Band bottom of a rhombohedral array of quantum dots with space group R3̄m

A particle in the infinite continuum has H = −∇²/(4π²) + V. The cell is spanned by two unit vectors 120° apart and a perpendicular one of length 2, with extra translations (2/3, 1/3, 1/3) and (1/3, 2/3, 2/3). With centres in fractional coordinates, V = −0.6 in balls of radius 0.18 centred at (0, 0, 11/30) and (0, 0, 19/30); V = −0.6 in balls of radius 0.09 centred at (0, 1/2, 1/2), (1/6, 1/3, 5/6) and (1/6, 5/6, 5/6); and V = 0 elsewhere. Bound its least energy E₀.

Bounds are rounded outwards (lower ones down, upper ones up), and each term in a sum's upper bound is rounded up. Percentage widths come from the printed numbers.

The balls fill f = 6×(4π/3)×0.18³/(2×√3/2) ≈ 0.08462462 and 9×(4π/3)×0.09³/(2×√3/2) ≈ 0.01586712 of the cell. So ⟨V⟩ ≈ −0.06029504, its variance is σ² ≈ 0.03254, and −0.6 ≤ E₀ ≤ −0.06029. Wave vectors are listed in the reciprocal basis, so exp(2πi G·r) is periodic for integers G = (h, j, l) with j + l − h divisible by 3, and |G|² = (4/3)[h² + hj + j² + 0.1875l²]. The ground state is periodic, and every wave but the constant has kinetic energy t = |G|² ≥ 19/12. Temple's bound is ⟨V⟩ − σ²/(19/12 − 0.6 − ⟨V⟩) ≥ −0.0915. Capping all those t at 19/12 lowers H to 19/12 + V minus 19/12 times the projector on the constant. So E is a lower bound if 19/12 + V − E is positive, with harmonic mean at least 19/12. At E = −0.08903 that mean is 1/(0.08462462/(19/12 − 0.51097) + 0.01586712/(19/12 − 0.51097) + 0.89950826/(19/12 + 0.08903)) ≈ 1.583338.

The Fourier coefficients are V(G) = Σ V f F S, where F = 3(sin x − x cos x)/x³ at x = 2π|G| × radius, and S is the mean of exp(−2πi G·r) over the centres. Let w sum |V(G)|² over a set of equivalent G, so that by Parseval the w total σ². Off the constant, H ≥ t − 0.6, so by the Schur complement any E below 59/60 with Σ w/(t − 0.6 − E) ≤ ⟨V⟩ − E is a lower bound. Try E = −0.06957, with F and w calculated from unrounded values:

G | count | t | x | F | S | w | w/(t − 0.53043) ≤
(1, 0, 1) | 6 | 19/12 | 1.42, 0.71 | 0.812, 0.950 | −0.669, 0.333 | 0.0036186 | 0.003437
(0, 0, 3) | 2 | 2.25 | 1.70, 0.85 | 0.740, 0.930 | 0.809, −1 | 0.000929 | 0.000541
(0, 1, 2) | 6 | 7/3 | 1.73, 0.86 | 0.732, 0.927 | −0.105, −0.333 | 0.000280 | 0.000156
(1, 1, 0) | 6 | 4 | 2.26, 1.13 | 0.573, 0.878 | 1, −0.333 | 0.004161 | 0.001200
(1, 0, 4) | 6 | 16/3 | 2.61, 1.31 | 0.465, 0.840 | −0.978, −0.333 | 0.003974 | 0.000828
(0, 2, 1) | 6 | 67/12 | 2.67, 1.34 | 0.446, 0.832 | −0.669, −1 | 0.003193 | 0.000632
(1, 1, 3) | 12 | 6.25 | 2.83, 1.41 | 0.398, 0.814 | 0.809, 0.333 | 0.004299 | 0.000752
(2, 0, 2) | 6 | 19/3 | 2.85, 1.42 | 0.392, 0.812 | −0.105, 1 | 0.000191 | 0.000033

The remaining 0.011894, or 37% of σ², has t ≥ 91/12 and adds at most 0.001687. The total, 0.009266, is under ⟨V⟩ − E ≥ 0.009274, so E₀ ≥ −0.06957, which beats −0.08903.

Now keep all waves below t = Λ, and write [g] for a function's matrix in them. Schur's bound subtracts ([V²] − [V]²)/(Λ − 0.6 − E) from [V]. Capping the kinetic energy at Λ replaces [V] by [1/(Λ + V − E)]⁻¹ − Λ + E, since a positive g is at least [1/g]⁻¹. Either way, E is a lower bound if t plus that matrix has no eigenvalue below E.

waves | Λ | Ritz (upper) | Schur | capped | width/(⟨V⟩ − E₀) | time
1 | 19/12 | −0.060 | −0.091 | −0.090 | 426% | 5 ms
15 | 4 | −0.0632 | −0.0720 | −0.0717 | 121% | 6 ms
51 | 91/12 | −0.0668 | −0.0688 | −0.0688 | 28% | 13 ms
155 | 16 | −0.06713 | −0.06784 | −0.06783 | 9.9% | 60 ms
391 | 30.25 | −0.06729 | −0.06754 | −0.06754 | 3.5% | 0.3 s
999 | 667/12 | −0.067345 | −0.067445 | −0.067445 | 1.4% | 2.8 s

So −0.067445 ≤ E₀ ≤ −0.067345. The table's percentages take ⟨V⟩ − E₀ as 0.00704996. From 155 waves on, the width falls about as Λ^−1.6. The Ritz state has kinetic energy 0.0079, and 11% and 1.6% of its weight in the two sets of balls, which fill 8.5% and 1.6%.

Second-order perturbation theory has Σw/t ≈ 0.002285 + 0.000413 + 0.000120 + 0.001040 + 0.000745 + 0.000572 + 0.000688 + 0.000030, plus at most 0.001569. Its energy, in [−0.06776, −0.06618], isn't placed on either side of E₀ by these bounds.

At other strengths:

V scaled by | ⟨V⟩ | capped, one wave | E₀ from 391 waves
−1 | 0.06030 | 0.04463 | [0.05446, 0.05466]
0.25 | −0.01507 | −0.01647 | [−0.015490, −0.015475]
1 | −0.06030 | −0.08903 | [−0.06754, −0.06729]
4 | −0.24118 | −1.14902 | [−0.4115, −0.4053]